30 strictly correlated electrons in a three-dimensional harmonic dot

In continuous three-dimensional space, 30 electrons have the angle-averaged density ρ of oscillator orbitals of unit length, with four internal states. By radial nodes and angular momentum, the occupations are 4 in (0, 0), 12 in (0, 1), 4 in (1, 0) and 10 in (0, 2). Pairs at distance d repel with w = 1/d. V is the least mean repulsion of any plan, a joint distribution of the 30 positions with density ρ.

Bounds on V and on integrals are rounded outwards (lower ones down, upper ones up), and percentages come from the printed numbers unless stated otherwise. The tangent's constant term is rounded down.

For a closed-form bound, project each position stereographically to a unit vector X in four dimensions, with r = 1.4 on the equator. Then 1/d = cc′/|X − X′| for c² = 2.8/(1.96 + r²). By its tangent in |X − X′|² near 1.45², 1/|X − X′| is at least 0.7064 + 0.328 X·X′. The pair sums are squares of Σc and ΣcX less self-terms, and a mean square is at least the squared mean. With ∫ρc ≥ 24.26, ∫ρc² ≤ 20.36 and |∫ρcX| ≥ 0.47, this gives V ≥ ½[0.7064(24.26² − 20.36) + 0.328(0.47² − 20.36)] ≥ 197.

Upper bounds. The mean number N(r) within r is 1, 2, … at r = 0.537, 0.695, 0.813, 0.910, 0.994, 1.07, 1.14, 1.20, 1.26, 1.32, 1.37, 1.43, 1.48, 1.53, 1.58, 1.63, 1.68, 1.73, 1.78, 1.83, 1.89, 1.95, 2.01, 2.07, 2.15, 2.23, 2.33, 2.46, 2.66. Cut ρ into 3000 thin shells of equal weight, deal them into 100 equally likely configurations, optimize each one's angles and rotate it at random. Placing electrons at N(r) = t, 1 + t, 2 + t, … for 0 < t < 1 gives V ≤ 220.450, the zigzag t, 2 − t, 2 + t, 4 − t, 4 + t, … gives 220.381, and annealing the deal gives 220.301 (25 s).

Lower bounds. Suppose w ≥ g = u(r) + u(r′) + Σ_{l≤L} K_l(r, r′) P_l(cos θ) at all radii and mutual angles θ, where each kernel K_l is positive semidefinite. Summed over all pairs and self-pairs, its term is a sum of squared multipole moments, which average at least those of ρ (zero for l > 0). So V ≥ 29∫ρu + ½∬ρρK₀ − ½Σ∫ρK_l(r, r). A semidefinite program finds g in 22 radial splines, and interval arithmetic checks it everywhere, lowering it slightly where needed. Gaps to the best plan are relative to its repulsion:
L | unknowns | V ≥ | gap | time | g at r = r′ = 1.6
0 | 253 | 148.608 | 33% | 6 s | 0.312
1 | 506 | 198.359 | 10% | 12 s | 0.442 + 0.211 cos θ
2 | 759 | 210.438 | 4.5% | 16 s | 0.483 + 0.272 cos θ + 0.101 P₂
3 | 1012 | 216.816 | 1.6% | 15 s | 0.513 + 0.327 cos θ + 0.169 P₂ + 0.070 P₃
4 | 1265 | 218.950 | 0.61% | 18 s | 0.529 + 0.360 cos θ + 0.214 P₂ + 0.110 P₃ + 0.039 P₄
6 | 1771 | 220.114 | 0.085% | 23 s | 0.546 + 0.397 cos θ + 0.266 P₂ + 0.161 P₃ + 0.085 P₄ + 0.037 P₅ + 0.010 P₆
8 | 2277 | 220.131 | 0.077% | 44 s | 0.548 + 0.401 cos θ + 0.272 P₂ + 0.168 P₃ + 0.091 P₄ + 0.042 P₅ + 0.014 P₆ + 0.002 P₇
Terms of g under 0.0005 in size are left out.

So 220.131 ≤ V ≤ 220.301. What follows is uncertified. In the best plan, multipole fluctuations account for 7% of the unrounded gap (l = 2), 5% (l = 3), 3% (l = 4), 4% (l = 5), 5% (l = 6) and 5% (l = 7). The rest is any other l, w − g on the plan's pairs, and discretization.

The bound's derivative approximates the Kantorovich potential v = δV/δρ; a trap −v would balance the repulsion. The last three columns are averages over the best plan, for an electron at r and for the count within r:
r | N(r) | ρ | v − v(3) | r² × outward force | distance to nearest neighbour | count's variance
0.3 | 0.19 | 1.6 | 11.3 | 0.17 | 0.92 | 0.2
0.45 | 0.61 | 1.5 | 10.9 | 0.52 | 0.96 | 0.2
0.89 | 3.79 | 1.1 | 9.39 | 3.47 | 0.97 | 0.5
1.1 | 6.44 | 0.95 | 8.41 | 5.92 | 1.0 | 0.9
1.3 | 9.68 | 0.84 | 7.39 | 8.80 | 1.1 | 0.4
1.5 | 13.46 | 0.70 | 6.34 | 12.00 | 1.1 | 0.6
1.7 | 17.46 | 0.54 | 5.28 | 15.13 | 1.1 | 0.6
1.8 | 19.40 | 0.46 | 4.76 | 16.52 | 1.2 | 1.4
2 | 22.89 | 0.31 | 3.77 | 19.08 | 1.3 | 1.8
2.3 | 26.70 | 0.14 | 2.43 | 22.00 | 1.4 | 0.6
2.8 | 29.42 | 0.024 | 0.605 | 25.00 | 1.6 | 0.3
3 | 29.76 | 0.0098 | 0 | 25.68 | 1.7 | 0.2

How closely the rounded series for g follow w at r = r′ = 1.6:
θ | w | L = 1 | L = 2 | L = 4 | L = 8
15° | 2.394 | 0.646 | 0.837 | 1.184 | 1.406
30° | 1.207 | 0.625 | 0.782 | 1.011 | 1.107
45° | 0.817 | 0.591 | 0.701 | 0.802 | 0.815
60° | 0.625 | 0.548 | 0.606 | 0.623 | 0.623
75° | 0.513 | 0.497 | 0.513 | 0.504 | 0.513
90° | 0.442 | 0.442 | 0.433 | 0.437 | 0.442
105° | 0.394 | 0.387 | 0.372 | 0.394 | 0.393
120° | 0.361 | 0.337 | 0.334 | 0.359 | 0.361
150° | 0.324 | 0.259 | 0.311 | 0.316 | 0.323
180° | 0.312 | 0.231 | 0.312 | 0.312 | 0.312

Each program's dual is a relaxed pair distribution. In any plan 30 + 2⟨Σ_{i<j} P_l(cos θ)⟩ is a mean square, but these distributions need to keep it nonnegative only for l ≤ L:
l | L = 1 | L = 2 | L = 4 | L = 8 | plan
1 | 0.1 | 0.1 | 0.2 | 0.1 | 0.1
2 | −399 | 0.7 | 0.6 | 0.9 | 0.9
3 | 72 | −416 | 0.4 | 0.6 | 0.8
4 | 346 | 305 | 9 | 4 | 3
5 | −22 | 23 | −223 | 16 | 15
6 | −223 | 302 | 222 | 5 | 7